Lehmann's bounds on four ¹Ag levels of He₂H₃⁵⁺ (centred square, R = 1 bohr)

Two electrons move in the continuum around fixed nuclei: He(1), H(2), He(2) and H(3) go round a square, at a distance R from H(1) at its centre, where R = 1. In atomic units Ĥ = h₁ + h₂ + 1/r₁₂, with h = −∇²/2 − 1/r_H(1) − 2/r_He(1) − 1/r_H(2) − 2/r_He(2) − 1/r_H(3). Energies omit the nuclear repulsion, 2·1/1 + 2·2/1 + 4·2/1.4142 + 1/2 + 4/2 ≈ 14.157. The point group is D2h, with H(1) at (0, 0, 0), He(1) at (1.00, 0, 0) and H(2) at (0, 1.00, 0) and the others placed by symmetry. In the sector ¹Ag (totally symmetric), the levels are E₀ ≤ E₁ ≤ …, with each multiplet counted once. Enclose the lowest few together.

Energy bounds are rounded outwards (lower ones and ρ down, upper ones up), and certified gaps are rounded up. Heights above E₀ and their percentages come from the printed bounds.

The states of h below −1.28 are counted by the eigenvalues above 1 of its Birman–Schwinger kernel. Expanding that in 1925 Sturmians, with a bound on the rest, shows that eigenvalue number 28 is at most 0.976, so there are only 27: 7×ag + 5×b₃u + 4×b₂u + 4×b₁u + 2×b₁g + 2×b₂g + 2×b₃g + au. Gaussian orbitals |i⟩ approximate those, and 2×b₂u + 4×ag + 2×b₃u + b₁u + b₁g + b₂g + b₃g more allow for correlation. Bounds on their residuals prove h ≥ Σ eᵢ|i⟩⟨i| − 1.28(1 − P), where P projects on all 39. These are the main ones used below, with their radius about the centre of charge, their mean inverse distance from each kind of centre (which shows where they sit) and their e:

orbital | √⟨r²⟩ | ⟨1/r_H(1)⟩ | ⟨1/r_He(1)⟩ | ⟨1/r_H(2)⟩ | e
1ag | 0.926 | 1.55 | 1.15 | 0.91 | −6.161
1b₃u | 1.18 | 1.00 | 1.42 | 0.72 | −5.126
1b₂u | 1.28 | 0.96 | 0.73 | 1.11 | −4.051
2ag | 1.35 | 1.07 | 1.14 | 0.81 | −3.569
3ag | 1.8 | 0.88 | 0.62 | 0.75 | −2.922
4ag | 2.0 | 0.61 | 0.55 | 0.61 | −2.312
5ag | 2.9 | 0.55 | 0.50 | 0.41 | −1.768

Without repulsion a configuration has its bare energy, the sum of its e. A state with an electron outside P is only known to lie above −6.161 − 1.28 = −7.441, a ceiling on every bound from these orbitals. Bazley's projection restores part of the repulsion: by Cauchy–Schwarz, 1/r₁₂ is at least the operator that is (Q r₁₂ Q)⁻¹ on a set Q of configurations and 0 elsewhere, so that replacement lowers every level.

Alone in Q, a configuration is lifted by 1/⟨r₁₂⟩, which is less than its true ⟨1/r₁₂⟩, while the others stay at their bare energies. The lowest few are:

sector | configuration | bare | ⟨r₁₂⟩ | bare + 1/⟨r₁₂⟩ | ⟨1/r₁₂⟩
¹Ag | (1ag)² | −6.161 − 6.161 = −12.322 | 1.196 | −11.49 | 1.09
¹Ag | (1b₃u)² | −5.126 − 5.126 = −10.252 | 1.480 | −9.58 | 1.02
¹Ag | 1ag 2ag | −6.161 − 3.569 = −9.730 | 1.448 | −9.04 | 1.02
¹Ag | 1ag 3ag | −6.161 − 2.922 = −9.083 | 1.859 | −8.55 | 0.748
¹Ag | 1ag 4ag | −6.161 − 2.312 = −8.473 | 2.042 | −7.98 | 0.597
¹Ag | (1b₂u)² | −4.051 − 4.051 = −8.102 | 1.639 | −7.49 | 0.842
¹Ag | 1ag 5ag | −6.161 − 1.768 = −7.929 | 2.868 | −7.58 | 0.482

That projection supplies a ρ ≤ Eₙ. Take the lowest n Ritz functions ψ of K correlated Gaussians, with upper bounds λ and residuals r = (Ĥ − λ)ψ. If their matrix of (Ĥ − x)(Ĥ − ρ) has k negative eigenvalues, then at least k levels lie between x and ρ, so Eₙ₋ₖ > x. That is Lehmann's bound. Even with half its kinetic energy, h is certified to stay above −8.3. So with T the electrons' kinetic energy and any s > 0, Ĥ + c ≥ (T + s)/2 for c = 16.6 + s/2. Dividing the product by Ĥ + c gives a weighted bound, in which (ρ + c)μ takes the place of ‖r‖² when x is near λ, for a certified μ ≥ 2⟨r|(T + s)⁻¹|r⟩. For comparison, "one by one" estimates the gap from applying that to single functions from the top down, each taking as its ρ the better of the result for the level above and Bazley's bound on it.

¹Ag has 11·12/2 (ag⊗ag) + 7·8/2 (b₃u⊗b₃u) + 6·7/2 (b₂u⊗b₂u) + 5·6/2 (b₁u⊗b₁u) + 3·4/2 (b₁g⊗b₁g) + 3·4/2 (b₂g⊗b₂g) + 3·4/2 (b₃g⊗b₃g) + 1·2/2 (au⊗au) = 149 configurations. With Q made from the lowest orbitals:

orbitals | size of Q | E₀ ≥ | E₁ ≥ | E₂ ≥ | E₃ ≥ | E₄ ≥
1 | 1 | −11.487 | −10.252 | −9.730 | −9.083 | −8.473
2 | 2 | −11.453 | −9.730 | −9.514 | −9.083 | −8.473
3 | 3 | −11.444 | −9.730 | −9.513 | −9.083 | −8.473
4 | 5 | −11.433 | −9.505 | −9.083 | −8.880 | −8.473
6 | 9 | −11.406 | −9.502 | −8.878 | −8.509 | −8.473
9 | 15 | −11.405 | −9.497 | −8.875 | −8.508 | −7.972
13 | 22 | −11.399 | −9.484 | −8.872 | −8.498 | −7.972
27 | 73 | −11.391 | −9.473 | −8.837 | −8.474 | −7.954
33 | 112 | −11.371 | −9.461 | −8.778 | −8.441 | −7.952
39 | 149 | −11.361 | −9.437 | −8.756 | −8.432 | −7.939

Take n = 4, ρ = −7.939, s = 5 and c = 19.1. In brackets is each Ritz value's gap to its weighted lower bound, with both rounded outwards:

K | λ₀ | λ₁ | λ₂ | λ₃ | seconds
8 | −11.213 (1.569) | −9.282 (2.679) | −8.498 (3.246) | −8.220 (2.570) | 0.3
16 | −11.286 (0.256) | −9.356 (1.096) | −8.615 (1.397) | −8.342 (1.599) | 0.7
32 | −11.314 (0.069) | −9.388 (0.193) | −8.660 (0.649) | −8.385 (0.639) | 2.0
64 | −11.321 (0.015) | −9.398 (0.040) | −8.681 (0.123) | −8.396 (0.170) | 8.9
128 | −11.3231 (0.0020) | −9.4000 (0.0057) | −8.684 (0.018) | −8.400 (0.024) | 34
256 | −11.32331 (0.00027) | −9.40036 (0.00085) | −8.6854 (0.0025) | −8.4004 (0.0036) | 120

At K = 256, the certified gaps compare with the estimates from the matrix's diagonal alone:

level | ‖r‖²/(ρ − λ) | unweighted gap | μ(ρ + c)/(ρ − λ) | weighted gap | one by one
E₀ | 0.350/3.38431 ≈ 0.10 | 0.11 | 7.81×10⁻⁵·11.161/3.38431 ≈ 0.00026 | 0.00027 | 0.00039
E₁ | 0.542/1.46136 ≈ 0.37 | 0.38 | 0.000109·11.161/1.46136 ≈ 0.00083 | 0.00085 | 0.0016
E₂ | 0.367/0.7464 ≈ 0.49 | 0.50 | 0.000161·11.161/0.7464 ≈ 0.0024 | 0.0025 | 0.0061
E₃ | 0.243/0.4614 ≈ 0.53 | 0.52 | 0.000142·11.161/0.4614 ≈ 0.0034 | 0.0036 | 0.0034

level | leading configurations (uncertified) | best enclosure | height above E₀
E₀ | (1ag)² 96% | [−11.32358, −11.32331] | —
E₁ | (1b₃u)² 79%, 1ag 2ag 16% | [−9.40121, −9.40036] | [1.92210, 1.92322] (±0.029%)
E₂ | 1ag 2ag 77%, (1b₃u)² 16% | [−8.6879, −8.6854] | [2.63541, 2.63818] (±0.053%)
E₃ | 1ag 3ag 92% | [−8.4040, −8.4004] | [2.91931, 2.92318] (±0.066%)